Choosing moments to bound the energy of a C₁₀H₁₀ non-Kekulé diradical with one square in the Pariser–Parr–Pople model

The molecule is C₁₀H₁₀, with the SMILES [CH2]C=C(C([CH2])=C)C1=CC=C1. Its 10 carbons, numbered in that order, have one π orbital each, and the 10 bonds are 1–2–3–4–5, 7–8–9–10, 3–7, 4–6 and 7–10. The Hamiltonian is H = −t Σ hᵢⱼ + U Σ nᵢ↑nᵢ↓ + Σ Vᵢⱼ(nᵢ − 1)(nⱼ − 1), where hᵢⱼ = Σσ (c†ᵢσ cⱼσ + h.c.) hops along a bond. Here t = 2.4 eV and U = 11.13 eV. The geometry is idealized as flat, with bonds of 1.4 Å, regular rings, radial bonds from the rings and 120° angles in the chains; 1–2–3–4, 2–3–4–6 and 2–3–7–8 are trans. The last sum has each pair of atoms once. At r Å apart, Vᵢⱼ is the Mataga–Nishimoto form U/(1 + Ur/14.4) rounded to 0.01 eV, which at the shortest distances gives 5.35 eV at 1.40 Å, 4.40 eV at 1.98 Å and 3.87 eV at 2.425 Å.

E₀ is the lowest energy of this finite lattice model with 10 π electrons. Which of 10 families of constraints raise a lower bound on it most?

Bounds are rounded outwards (lower ones down, upper ones up). Unless stated otherwise, gaps and percentages come from the printed numbers.

The Hückel levels are ±5.5420, ±4.2221, ±2.8395, ±0.9987 and 0 (twice) eV, so 10 free electrons leave an open shell, with two in the two orbitals at 0 eV, at a total of −27.20 eV. With the interaction, the best determinant found, with Sᶻ = 1, gives E₀ ≤ −15.098 eV, and a Lanczos vector of spin 1 over 63,504 determinants gives E₀ ≤ −16.578 eV. Their difference, 1.480 eV, serves as the correlation energy.

A ground state makes the matrix ⟨A†B⟩ positive semidefinite for A, B in any list of operators, and has ⟨A†(Σnᵢ − 10)⟩ = 0, so the least ⟨H⟩ under these conditions is a lower bound. The first list has 1, cᵢσ, nᵢ, nᵢ↑nᵢ↓, cᵢ↑cᵢ↓, the spins Sᵢ and their adjoints. Averaging over spin rotations and particle–hole conjugation leaves 214 unknown moments, and the bound is −27.205 eV, which up to rounding is no better than dropping the interaction. No state has the optimal moments found. They make atom 4 empty, single and double with probabilities p₀ = 0.000, p₁ = 1.000 and p₂ = 0.000, for which Cauchy–Schwarz limits √(⟨h₃₄⟩² + ⟨h₄₅⟩² + ⟨h₄₆⟩²) to √(8p₁)(√p₀ + √p₂) = 0.00, yet they have √(0.746² + 1.306² + 1.306²) = 1.99.

At atom 3 the equations of motion are
  [c₃↑, H] = −2.4c₂↑ − 2.4c₄↑ − 2.4c₇↑ + 11.13n₃↓c₃↑ + φc₃↑,
  [n₃↓c₃↑, H] = 11.13n₃↓c₃↑ + φn₃↓c₃↑ − 2.4(n₃↓c₂↑ − S⁻₃c₂↓ + c†₂↓c₃↑c₃↓) − 2.4(n₃↓c₄↑ − S⁻₃c₄↓ + c†₄↓c₃↑c₃↓) − 2.4(n₃↓c₇↑ − S⁻₃c₇↓ + c†₇↓c₃↑c₃↓),
where φ = 5.35(n₂ − 1) + 5.35(n₄ − 1) + 5.35(n₇ − 1) + 3.87(n₁ − 1) + … is the potential of the other atoms.
They suggest some of these 10 candidates, each taken together with adjoints, spin-rotated images and i ↔ j:
- Hubbard operators: nᵢ↓cᵢ↑ on the 10 atoms
- bond hops: c†ᵢσ cⱼσ′ on the 10 bonds
- spin-dressed electrons: Sᶻᵢcⱼ↑ + S⁻ᵢcⱼ↓ on the 10 bonds
- charge-dressed electrons: nᵢcⱼ↑ on the 10 bonds
- spin-3/2 operators: S⁺ᵢcⱼ↓ on the 10 bonds
- spin twists: Sᵢ×Sⱼ on the 10 bonds
- distant spin dressings: Sᶻᵢcₖ↑ + S⁻ᵢcₖ↓ on the 11 pairs i, k two bonds apart
- distant pair dressings: c†ₖ↓cᵢ↑cᵢ↓ on the 11 pairs i, k two bonds apart
- two-site density matrices: ρ ⪰ 0 on the 10 bonds
- three-site density matrices: ρ ⪰ 0 on the 13 connected triples

Each round tries every candidate left. The table gives the share of the remaining gap that it closes, and the best is kept. A row ends when its family is kept. We stop after six rounds. Figures for sets whose bounds aren't printed use unrounded values.

candidate | round 1 | round 2 | round 3 | round 4 | round 5 | round 6
Hubbard operators | 71% | 31% | 43% | 27%
bond hops | 73%
spin-dressed electrons | 0% | 39%
charge-dressed electrons | 51% | 5% | 27% | 7% | 21% | 22%
spin-3/2 operators | 0% | 6% | 1% | 0% | 0% | 0%
spin twists | 0% | 1% | 2% | 1% | 0.1% | 5%
distant spin dressings | 0% | 4% | 3% | 8% | 23%
distant pair dressings | 0% | 0% | 0.3% | 8% | 21% | 13%
two-site density matrices | 32% | 4% | 13% | 0% | 0% | 0%
three-site density matrices | 61% | 36% | 55%

round | added | moments | largest block | seconds for the kept set | E₀ ≥ | gap/correlation energy
1 | bond hops | 459 | 21 | 0.2 | −19.442 | 194%
2 | spin-dressed electrons | 613 | 30 | 0.4 | −18.326 | 118%
3 | three-site density matrices | 986 | 30 | 1.9 | −17.369 | 53%
4 | Hubbard operators | 1074 | 40 | 2.3 | −17.155 | 39%
5 | distant spin dressings | 1485 | 62 | 3.6 | −17.025 | 30%
6 | charge-dressed electrons | 1907 | 82 | 7.0 | −16.928 | 24%

The spin-dressed electrons work together with the bond hops: they raise the bound by under 0.001 eV in round 1, but by 1.116 eV in round 2. Once the bond hops are in, the gain from Hubbard operators falls from 7.532 eV to 0.887 eV. Leaving one family out of the final set multiplies its gap by 2.1 (bond hops), 1.85 (spin-dressed electrons), 1.35 (three-site density matrices), 1.81 (Hubbard operators), 1.30 (distant spin dressings) and 1.28 (charge-dressed electrons).

Here are some uncertified moments of the optima found, beside the trial state's. Some spin correlations are left out.

moment | round 1 | round 2 | round 6 | trial state
⟨n₁↑n₁↓⟩ | 0.110 | 0.111 | 0.113 | 0.118
⟨n₂↑n₂↓⟩ | 0.136 | 0.138 | 0.146 | 0.148
⟨n₃↑n₃↓⟩ | 0.139 | 0.148 | 0.158 | 0.159
⟨n₄↑n₄↓⟩ | 0.151 | 0.148 | 0.167 | 0.168
⟨n₅↑n₅↓⟩ | 0.090 | 0.084 | 0.085 | 0.086
⟨h₁₂⟩ | 1.450 | 1.475 | 1.496 | 1.547
⟨h₂₃⟩ | 0.953 | 0.917 | 0.857 | 0.788
⟨h₃₄⟩ | 0.885 | 0.847 | 0.768 | 0.698
⟨h₃₇⟩ | 1.149 | 1.143 | 1.176 | 1.226
⟨h₄₅⟩ | 1.197 | 1.144 | 1.128 | 1.146
⟨S₁·S₂⟩ | – | −0.426 | −0.451 | −0.469
⟨S₂·S₃⟩ | – | −0.159 | −0.160 | −0.129
⟨S₃·S₄⟩ | – | −0.132 | −0.125 | −0.099
⟨S₃·S₇⟩ | – | −0.260 | −0.296 | −0.304

The mean occupations per one-electron orbital, each rounded on its own, are:

level | round 1 | round 2 | round 6 | trial state
−5.5420 | 1.984 | 1.957 | 1.937 | 1.937
−4.2221 | 1.962 | 1.940 | 1.908 | 1.898
−2.8395 | 1.909 | 1.889 | 1.865 | 1.860
−0.9987 | 1.898 | 1.806 | 1.646 | 1.663
0.0000 | 1.000 | 1.000 | 1.000 | 1.000
0.9987 | 0.102 | 0.194 | 0.354 | 0.337
2.8395 | 0.091 | 0.111 | 0.135 | 0.140
4.2221 | 0.039 | 0.060 | 0.092 | 0.102
5.5420 | 0.016 | 0.043 | 0.063 | 0.063

With the multipliers checked in interval arithmetic, the families kept give −16.928 ≤ E₀ ≤ −16.578 eV. For the plain Hubbard model on the same graph, in units of t, here is the bracket with the first list and Hubbard operators, and the share of it that one more family closes.

model | Hubbard, U = 1t | Hubbard, U = 2t | Hubbard, U = 4t
E₀ ≤ | −9.281 | −7.615 | −5.322
E₀ ≥ | −9.589 | −8.254 | −6.345
bond hops | 1% | 4% | 7%
spin-dressed electrons | 66% | 63% | 59%
charge-dressed electrons | 11% | 12% | 15%
spin-3/2 operators | 0% | 0% | 0%
spin twists | 0% | 0% | 0%
distant spin dressings | 69% | 59% | 44%
distant pair dressings | 22% | 12% | 5%
two-site density matrices | 0% | 0% | 0%
three-site density matrices | 53% | 45% | 43%